Slowest relaxation of a stirred mixture of 4 species

N particles react by
A + B ⇌ A + C, k = 1 forward, 3 back
A + B ⇌ 2B, k = 1 forward, 1 back
A + C ⇌ B + D, k = 3 forward, 1 back
A + C ⇌ C + D, k = 1 forward, 1 back
2B ⇌ B + C, k = 1 forward, 3 back
2B ⇌ B + D, k = 1 forward, 1 back
2B ⇌ 2C, k = 1 forward, 9 back
at rates k·nn′/N, or k·n(n − 1)/N for like reactants. Bound the master equation's least nonzero decay rate Δ, over all compositions, as N → ∞.

All bounds are rounded outwards (lower ones down, upper ones up). The percentage width comes from the printed bounds.

Write dp/dt = −Hp/N. Detailed balance holds at A:B:C:D = 3:3:1:3, so H is similar to a sum of positive terms hᵢⱼ, one for each pair of particles. Two particles: H = [[2,−3,−2,0,0,0,0], [−1,7,0,0,−1,0,−1], [−1,0,8,−3,−1,−18,0], [0,0,−2,3,0,0,0], [0,−3,−2,0,2,0,0], [0,0,−2,0,0,18,0], [0,−1,0,0,0,0,1]] on AB,AC,BB,BC,BD,CC,CD; and H = 0 on any other pair. So a pair term has norm at most 20.913.

Upper bounds. The fractions obey a′ = −ab − 4ac + b² + bd + cd, b′ = 6ac − 5b² + 3bc + 18c², c′ = ab − 6ac + 3b² − 3bc + bd − 18c², d′ = 4ac + b² − 2bd − cd. Near an equilibrium, linear observables are eigenfunctions up to an error of order 1/√N, so each nonzero eigenvalue x of the linearized dynamics is at least Δ. Among the species present, its matrix is minus the Jacobian. For absent species it is instead minus the rate matrix of one such particle in that background, which counts as lost when a reaction leaves two of them. For example, by composition A:B:C:D,
1:0:0:0 has [[0,0,0,0], [0,2,−3,0], [0,−1,7,0], [0,0,0,0]], x²(x² − 9x + 11) = 0, so Δ ≤ (9 − √37)/2 ≤ 1.459.
0:0:0:1 has [[0,0,0,0], [0,2,0,0], [0,0,1,0], [0,0,0,0]], x²(x − 1)(x − 2) = 0, so Δ ≤ 1.
1:0:0:1 has [[0,0,0,0], [0,2,−3,0], [0,−1,3,0], [0,0,0,0]], x²(x² − 5x + 3) = 0, so Δ ≤ (5 − √13)/2 ≤ 0.6973.
3:3:1:3 has [[7,−6,9,−4], [−6,27,−63,0], [3,−21,63,−3], [−4,0,−9,7]]/10, x(100x³ − 1040x² + 1581x − 639) = 0, so Δ ≤ 0.7309.

Lower bounds. H² sums products of pair terms that coincide (≥ 0), share one particle (T) or are disjoint (R ≥ 0). If T + tR ≥ κH for n particles and some fixed t, averaging over the n-subsets of N particles gives T + tR(n − 3)/(N − 3) ≥ κH(N − 2)/(n − 2). For large N the left side is at most H², so Δ ≥ κ/(n − 2).

Lower bounds on Δ as n grows. Knabe's version uses only the n-particle gap ε and the pair term's norm, and the other columns are κ/(n − 2):
n | largest matrix | gap ε of H ≥ | Knabe (ε − 20.913)/(n − 2) | t = 0 | t = 1 | t = 100 | seconds
3 | 16 | 1.575 | none | fails (≈ −1.1) | fails (≈ −1.1) | fails (≈ −1.1) | 0.02
4 | 30 | 2.063 | none | fails (≈ −0.70) | fails (≈ −0.65) | fails (≈ −0.34) | 0.03
5 | 50 | 2.489 | none | fails (≈ −0.52) | fails (≈ −0.44) | fails (≈ −0.11) | 0.03
7 | 112 | 3.271 | none | fails (≈ −0.32) | fails (≈ −0.22) | 0.174 | 0.06
10 | 275 | 4.414 | none | fails (≈ −0.19) | fails (≈ −0.036) | 0.423 | 0.3

So 0.423 ≤ Δ ≤ 0.6973, a width of 39% of the upper bound. A worst state (uncertified) at n = 10, t = 100 has mean composition 33:14:6:47%, against 50:0:0:50% for the best equilibrium above.